Ternary alloy on the pyrochlore lattice: how to share the energy among clusters

The infinite pyrochlore lattice has sites (0,0,0), (1,1,0), (1,0,1), (0,1,1), repeated with periods (2,2,0), (2,0,2) and (0,2,2), with metric R² = x² + y² + z². Each site holds an atom X, Y or Z. An X or Y has the energy −μ, and a pair of them has V, labelled by its symmetry class and species. Z has no energy.

class | R² | example | pairs per site
1 | 2 | (0,0,0) to (1,1,0) | 3

Bound the ground-state energy per site, E₀, for (V₁_XX, V₁_YY, V₁_XY, μ_X, μ_Y) = (5, 5, −2, 2, 3), (4, 3, 1, 9, 1) and (4, 1, −3, 3, 6).

With θ and P the fractions of sites and of ordered pairs that hold those species, the energy per site is E = 3V₁_XX P₁_XX + 3V₁_YY P₁_YY + 6V₁_XY P₁_XY − μ_X θ_X − μ_Y θ_Y. If a cluster's energy ε averages to E over its symmetry images, then E₀ ≥ min ε. Equal shares divide each coefficient by the number of such terms in the cluster. Optimized shares, from a linear program, move weight between terms that are congruent under the lattice's symmetries. Consistent marginals also allow differences of congruent products that are not in H, which average to zero too. Every bound is checked exactly on all states. The clusters need not be nested, and a site's letter also stands for its value.

sites | cluster | terms in θ_X, θ_Y, P₁_XX, P₁_YY, P₁_XY | states up to symmetry
4 | a (0,0,0), b (1,1,0), c (1,0,1), d (0,1,1) | 4, 4, 6, 6, 12 | 15
6 | a (3,0,−1), b (3,−1,0), c (4,0,0), d (0,2,2), e (1,3,2), f (1,2,3) | 6, 6, 6, 6, 12 | 92
7 | a (2,1,−1), b (1,2,−1), c (0,0,0), d (1,1,0), e (2,2,0), f (1,0,1), g (0,1,1) | 7, 7, 12, 12, 24 | 276
8 | a (3,−1,0), b (4,0,0), c (1,1,0), d (2,2,0), e (2,−1,1), f (1,0,1), g (4,1,1), k (3,2,1) | 8, 8, 8, 8, 16 | 873

The 4-site cluster can be checked by hand. The table below lists its states up to symmetry, with their sums of the terms in θ_X, θ_Y, P₁_XX, P₁_YY, P₁_XY, and their energies.
For (5, 5, −2, 2, 3), equal shares for (θ_X, θ_Y, P₁_XX, P₁_YY, P₁_XY) are (−1/2, −3/4, 5/2, 5/2, −1), which gives ε₁ ≥ −9/4.
For (4, 3, 1, 9, 1), equal shares are (−9/4, −1/4, 2, 3/2, 1/2), which gives ε₂ ≥ −5/2.
For (4, 1, −3, 3, 6), equal shares are (−3/4, −3/2, 2, 1/2, −3/2), which gives ε₃ ≥ −33/4.

abcd | sums of its terms | 4ε₁ | 4ε₂ | 4ε₃
ZZZZ | 0, 0, 0, 0, 0 | 0 | 0 | 0
ZZZX | 1, 0, 0, 0, 0 | −2 | −9 | −3
ZZZY | 0, 1, 0, 0, 0 | −3 | −1 | −6
ZZXX | 2, 0, 1, 0, 0 | 6 | −10 | 2
ZZXY | 1, 1, 0, 0, 1 | −9 | −8 | −15
ZZYY | 0, 2, 0, 1, 0 | 4 | 4 | −10
ZXXX | 3, 0, 3, 0, 0 | 24 | −3 | 15
ZXXY | 2, 1, 1, 0, 2 | −5 | −7 | −16
ZXYY | 1, 2, 0, 1, 2 | −6 | −1 | −25
ZYYY | 0, 3, 0, 3, 0 | 21 | 15 | −12
XXXX | 4, 0, 6, 0, 0 | 52 | 12 | 36
XXXY | 3, 1, 3, 0, 3 | 9 | 2 | −9
XXYY | 2, 2, 1, 1, 4 | −6 | 2 | −32
XYYY | 1, 3, 0, 3, 3 | 7 | 12 | −33
YYYY | 0, 4, 0, 6, 0 | 48 | 32 | −12

For (5, 5, −2, 2, 3), take species Y at (0,0,0); species X at (1,0,1); otherwise species Z, with periods (2,2,0), (2,0,2), (0,2,2) (4-site cell). Its moments (θ_X, θ_Y, P₁_XX, P₁_YY, P₁_XY) are (1/4, 1/4, 0, 0, 1/12), so E₀ ≤ −9/4. The table gives a lowest state of each cluster under equal shares, and its lower bounds. Gaps, in brackets, are relative to the ordering energy (a uniformly random configuration’s energy minus this one’s), 1/3 + 9/4 = 31/12. An entry “same” repeats the bound to its left.

sites | lowest state | equal | optimized | marginals
4 | ZZXY | −9/4 | same | same
6 | ZXYZXY | −11/3 (55%) | same | same
7 | ZXZZYXY | −17/7 (6.9%) | −9/4 | same
8 | XYYXYXXY | −17/2 (242%) | same | −73/12 (148%)

So E₀ = −9/4. On 7 sites equal shares pick ZXZZYXY, which, averaged over the cluster's symmetries, gives ⟨dʸ⟩ = 0 but ⟨aʸ⟩ = 1/3 (aˣ is 1 if a holds X, and otherwise 0), although these are congruent. On 8 sites optimized shares still allow XYYXYXXY, which gives ⟨aʸeˣkˣ⟩ = 1/2 but ⟨aʸdˣeˣ⟩ = 0.

For (4, 3, 1, 9, 1), take species X where x ≡ 0 mod 2; otherwise species Z (4-site cell). Its moments are (1/2, 0, 1/6, 0, 0), so E₀ ≤ −5/2. Gaps, in brackets, are relative to the ordering energy, −1/3 + 5/2 = 13/6.

sites | lowest state | equal | optimized | marginals
4 | ZZXX | −5/2 | same | same
6 | ZZXZZX | −3 (23%) | same | same
7 | ZXZZXXX | −22/7 (30%) | −5/2 | same
8 | ZXXZXZZX | −9/2 (92%) | same | −15/4 (58%)

So E₀ = −5/2. On 7 sites equal shares pick ZXZZXXX, which gives ⟨dˣ⟩ = 0 but ⟨aˣ⟩ = 2/3. On 8 sites optimized shares still allow ZXXZXZZX, which gives ⟨aˣkˣ⟩ = 0 but ⟨aˣdˣ⟩ = 1/2.

For (4, 1, −3, 3, 6), take species X where x − y + z ≡ 2 mod 4; otherwise species Y (4-site cell). Its moments are (1/4, 3/4, 0, 1/2, 1/4), so E₀ ≤ −33/4. Gaps, in brackets, are relative to the ordering energy, −10/3 + 33/4 = 59/12.

sites | lowest state | equal | optimized | marginals
4 | XYYY | −33/4 | same | same
6 | XYYXYY | −10 (36%) | same | same
7 | YYYXYYY | −60/7 (6.5%) | −33/4 | same
8 | XYYXYXXY | −27/2 (107%) | same | −47/4 (71%)

So E₀ = −33/4. On 7 sites equal shares pick YYYXYYY, which gives ⟨aʸdˣ⟩ = 1 but ⟨aʸbˣ⟩ = 0.

The linear programs for the two largest clusters took 0.1 s on 7 sites and 0.3 s on 8 sites.